Thermal magnetization of the spin-½ transverse-field Ising antiferromagnet on the diamond lattice at T = 6

The infinite diamond lattice has sites A and B in each cell (x,y,z). The bonds are A–B, A–B(−1,0,0), A–B(0,−1,0), A–B(0,0,−1) and their translates, where a bare letter means cell 0. Each site has Pauli matrices X, Y, Z, and H is the sum of XᵢXⱼ over bonds and −4 Zᵢ over sites. Bound ⟨Z₁⟩, where spin 1 is on A, in any equilibrium state at temperature T = 6 that has all of H's symmetries.

Bounds are rounded outwards (lower ones down, upper ones up), unless marked "about". Gaps come from the printed numbers.

In equilibrium no local operator a can lower the free energy, which gives the energy–entropy balance ⟨a†[H,a]⟩/T ≥ ⟨a†a⟩ ln(⟨a†a⟩/⟨aa†⟩). The right side is convex, and so at least its tangent (1 + t)⟨a†a⟩ − c⟨aa†⟩ whenever c ≥ eᵗ.

Number the nearby sites 2 = B, 3 = B(−1,0,0), 4 = B(0,−1,0), 5 = B(0,0,−1), 6 = A(1,0,0), 7 = A(0,1,0), 8 = A(0,0,1). Then [H, X₁] = −8iY₁ and [H, Z₁] = −2iY₁X₂ − 2iY₁X₃ − 2iY₁X₄ − 2iY₁X₅, and so on. Symmetry, with complex conjugation, reduces the averages needed below to m₁ = ⟨Z₁⟩, m₂ = ⟨X₁X₂⟩, m₃ = ⟨Y₁Y₂⟩, m₄ = ⟨Z₁Z₂⟩, m₅ = ⟨X₂X₃⟩ and m₆ = ⟨Z₁X₂X₃⟩. Each inequality is scaled to whole numbers.

For a lower bound:
a = X₁X₂ + Y₁Y₂ − Z₁Z₂ has ⟨a†a⟩ = 3 + 2m₂ + 2m₃ − 2m₄, ⟨aa†⟩ = 3 + 2m₂ + 2m₃ − 2m₄ and ⟨a†[H,a]⟩ = −24m₂ − 24m₅, and with t = 0, c = 1 gives −m₂ − m₅ ≥ 0.
a = Z₂ − iX₁Y₂ + iY₁X₂ − Z₁ has ⟨a†a⟩ = 4 − 4m₂ − 4m₃ − 4m₄, ⟨aa†⟩ = 4 + 4m₂ + 4m₃ − 4m₄ and ⟨a†[H,a]⟩ = 8 − 32m₂ − 8m₃ − 8m₄ + 24m₅, and with t = 1, c = 11/4 gives 13 + 41m₂ + 53m₃ − 13m₄ + 12m₅ ≥ 0.
a = X₂ + iY₂ + X₁ + iY₁ has ⟨a†a⟩ = 4 − 4m₁ + 2m₂ + 2m₃, ⟨aa†⟩ = 4 + 4m₁ + 2m₂ + 2m₃ and ⟨a†[H,a]⟩ = −32 + 28m₁ − 32m₂ − 16m₃ + 4m₄ − 12m₆, and with t = −1, c = 3/8 gives −46 + 74m₁ − 55m₂ − 23m₃ + 8m₄ − 24m₆ ≥ 0.
a = X₂ + iY₂ + Z₁X₂ + iZ₁Y₂ has ⟨a†a⟩ = 4 − 4m₄, ⟨aa†⟩ = 4 + 8m₁ + 4m₄ and ⟨a†[H,a]⟩ = −32 − 28m₂ − 4m₃ + 32m₄, and with t = −1, c = 3/8 gives −23 + 18m₁ − 28m₂ − 4m₃ + 41m₄ ≥ 0.
Stationarity, ⟨[H, X₁Y₂]⟩ = 0, gives m₁ + 4m₂ − 4m₃ + 3m₆ = 0.
Added with weights 84, 7, 7, 1, 52, these make −254 + 588m₁ − 2m₂ − 2m₃ + 6m₄ − 12m₆ ≥ 0. As no m exceeds 1 in size, m₁ ≥ 58/147, about 0.395.

For an upper bound:
a = X₂ − iY₂ − X₁ + iY₁ has ⟨a†a⟩ = 4 + 4m₁ − 2m₂ − 2m₃, ⟨aa†⟩ = 4 − 4m₁ − 2m₂ − 2m₃ and ⟨a†[H,a]⟩ = 32 + 28m₁ − 32m₂ − 16m₃ − 4m₄ − 12m₆, and with t = 3/2, c = 9/2 gives 20 − 35m₁ − 14m₂ − 10m₃ − m₄ − 3m₆ ≥ 0.
a = X₂ − iY₂ + X₁ − iY₁ has ⟨a†a⟩ = 4 + 4m₁ + 2m₂ + 2m₃, ⟨aa†⟩ = 4 − 4m₁ + 2m₂ + 2m₃ and ⟨a†[H,a]⟩ = 32 + 36m₁ + 16m₃ + 4m₄ + 12m₆, and with t = 2, c = 15/2 gives 70 − 108m₁ + 27m₂ + 35m₃ + 2m₄ + 6m₆ ≥ 0.
Stationarity, ⟨[H, X₁Y₂]⟩ = 0, gives m₁ + 4m₂ − 4m₃ + 3m₆ = 0.
Added with weights 5, 2, 4, these make 240 − 387m₁ + 4m₃ − m₄ + 9m₆ ≥ 0. As no m exceeds 1 in size, m₁ ≤ 254/387, about 0.656.

Imposing this for every a on k connected sites, at 12 equally spaced t up to ±1.375, with stationarity and positive density matrices on k + 1 sites, is a semidefinite program. Gaps are relative to the last interval's midpoint, 0.555.
k | shapes of k sites | unknown averages | m₁ ≥ | m₁ ≤ | gap | time
1 | 1 | 4 | 0.319 | 0.674 | 64% | 0.08 s
2 | 1 | 12 | 0.489 | 0.601 | 20% | 0.2 s
3 | 1 | 74 | 0.516 | 0.594 | 14% | 1 s

At k = 3, the range is [−0.983, 0.983] without the balance inequalities, [0.516, 0.982] with only the negative t, [0.360, 0.594] with only the positive t, and [0.507, 0.613] with four t up to ±1.125. Leaving out stationarity gives [0.498, 0.596]. At other temperatures, with the t spaced to suit, it is [0.161, 0.168] at T = 24, [0.306, 0.328] at T = 12, [0.698, 0.870] at T = 3 and [0.802, 0.978] at T = 3/2.